Ground state of a quantum graph with one independent loop and four Dirichlet ends

The wires are AB, BC, CD, CE, DF, EF, FG, GH, HI, HJ, IK, IL, BO, DO, EO, GO of length 1. On each, the Hamiltonian is −d²/dx². At an end marked O, ψ = 0. At the vertices A to L, ψ is continuous and its outgoing slopes add up to zero. Bound the lowest level λ₁.

Bounds are rounded outwards (lower ones down, upper ones up), and the tabulated energies are rounded up. Gaps come from the printed bounds.

The total length is 16, and cutting AB, GH, HI, HJ, IK or IL would isolate a part from O, so rearrangement onto an interval with one free end gives λ₁ ≥ π²/1024 ≥ 0.00963.

The torsion function w solves −w″ = 1. Its vertex values, named after the vertices, obey Σ(own − neighbour's)/ℓ = Σℓ/2, summed over a vertex's wires, of lengths ℓ:

2A − 2B = 1
−2A + 6B − 2C = 3
−2B + 6C − 2D − 2E = 3
−2C + 6D − 2F = 3
−2C + 6E − 2F = 3
−2D − 2E + 6F − 2G = 3
−2F + 6G − 2H = 3
−2G + 6H − 2I − 2J = 3
−2H + 6I − 2K − 2L = 3
−2H + 2J = 1
−2I + 2K = 1
−2I + 2L = 1

So (A, B, C, D, E, F, G, H, I, J, K, L) = (226, 191, 242, 215, 215, 298, 359, 674, 849, 709, 884, 884)/70.

wire | ℓ | w, with x from the first end | maximum | ∫w | ∫w²
AB | 1 | 113/35 − x²/2 | 113/35 at A | 3.062 | 9.4
BC | 1 | 191/70 + 43x/35 − x²/2 | 121/35 at C | 3.176 | 10.1
CD | 1 | 121/35 + 4x/35 − x²/2 | 3.464 at x = 4/35 | 3.348 | 11.2
CE | 1 | 121/35 + 4x/35 − x²/2 | 3.464 at x = 4/35 | 3.348 | 11.2
DF | 1 | 43/14 + 59x/35 − x²/2 | 149/35 at F | 3.748 | 14.2
EF | 1 | 43/14 + 59x/35 − x²/2 | 149/35 at F | 3.748 | 14.2
FG | 1 | 149/35 + 48x/35 − x²/2 | 5.129 at G | 4.776 | 22.9
GH | 1 | 359/70 + 5x − x²/2 | 337/35 at H | 7.462 | 57.4
HI | 1 | 337/35 + 3x − x²/2 | 12.13 at I | 10.962 | 120.7
HJ | 1 | 337/35 + x − x²/2 | 10.13 at J | 9.962 | 99.3
IK | 1 | 849/70 + x − x²/2 | 442/35 at K | 12.462 | 155.3
IL | 1 | 849/70 + x − x²/2 | 442/35 at L | 12.462 | 155.3
BO | 1 | 191/70 − 78x/35 − x²/2 | 2.729 at B | 1.448 | 2.7
DO | 1 | 43/14 − 18x/7 − x²/2 | 43/14 at D | 34/21 | 3.4
EO | 1 | 43/14 − 18x/7 − x²/2 | 43/14 at E | 34/21 | 3.4
GO | 1 | 359/70 − 162x/35 − x²/2 | 5.129 at G | 2.648 | 9.2

For a positive function, the least value of −w″/w is a lower bound (Barta), so λ₁ ≥ 1/max w ≥ 0.07918. As a trial state, w gives λ₁ ≤ ∫w/∫w² ≈ 85.85/699.9, at most 0.1227.

A bound on λ₂ comes from the trace of the Green function. Between vertices it is the inverse R of the conductance matrix, and 105R has the lower triangle

A: 174
B: 69 69
C: 33 33 66
D: 15 15 30 55
E: 15 15 30 20 55
F: 12 12 24 30 30 66
G: 6 6 12 15 15 33 69
H: 6 6 12 15 15 33 69 174
I: 6 6 12 15 15 33 69 174 279
J: 6 6 12 15 15 33 69 174 174 279
K: 6 6 12 15 15 33 69 174 279 174 384
L: 6 6 12 15 15 33 69 174 279 174 279 384

Setting ψ = 0 at all vertices lowers no level, and reduces Σ1/λₙ by T = Σℓ(Rᵤᵤ + Rᵤᵥ + Rᵥᵥ)/3 = (312 + 168 + 151 + 151 + 151 + 151 + 168 + 312 + 627 + 627 + 942 + 942 + 69 + 55 + 55 + 69)/315 = 110/7. It leaves the lowest levels π² and π². So 1/λ₁ ≤ T + 1/π², or λ₁ ≥ 0.06322, and 1/λ₂ ≤ T + 2/π² − 1/0.1227, or λ₂ ≥ 0.128. That barely clears 0.1227.

Grounding one more vertex (ψ = 0 there) gives a lowest level of at most λ₂. The new torsion function peaks at 363/29 for A, 285/23 for B, 12 for C, 11.79 for D, 11.79 for E, 21/2 for F, 15/2 for G, 3 for H, 92/31 for I, 6.312 for J, 141/32 for K and 141/32 for L. With I grounded it has A = 92/31, B = 153/62, C = 91/31, D = 75/31, E = 75/31, F = 175/62, G = 66/31, H = 64/31, J = 159/62, K = 1/2, L = 1/2 and peaks at A, so Barta gives λ₂ ≥ 0.336.

The energy of w is 85.85/699.9 ≈ 0.12266, and its variance is 16/699.9 − 0.12266² ≈ 0.007815. Temple's bound is 0.12266 − 0.007815/(0.336 − 0.12266), so λ₁ ≥ 0.0860, above Barta's 0.07918. Each further step solves −v″ = w and replaces w by v. The table gives its energy and variance, and Temple's bound both with λ₂ ≥ 0.336 and with λ₂ ≥ 0.428, which an exact count of levels proves.

step | upper | variance | lower, with 0.336 | with 0.428 | smaller gap/upper | time so far
1 | 0.1227 | 0.00782 | 0.0860 | 0.0970 | 21% | <1 ms
2 | 0.10495 | 0.000374 | 0.1033 | 0.1037 | 1.2% | 3 ms
3 | 0.10386177 | 2.2×10⁻⁵ | 0.103766 | 0.103793 | 0.066% | 6 ms
4 | 0.1037981 | 1.3×10⁻⁶ | 0.1037925 | 0.1037940 | 0.0039% | 9 ms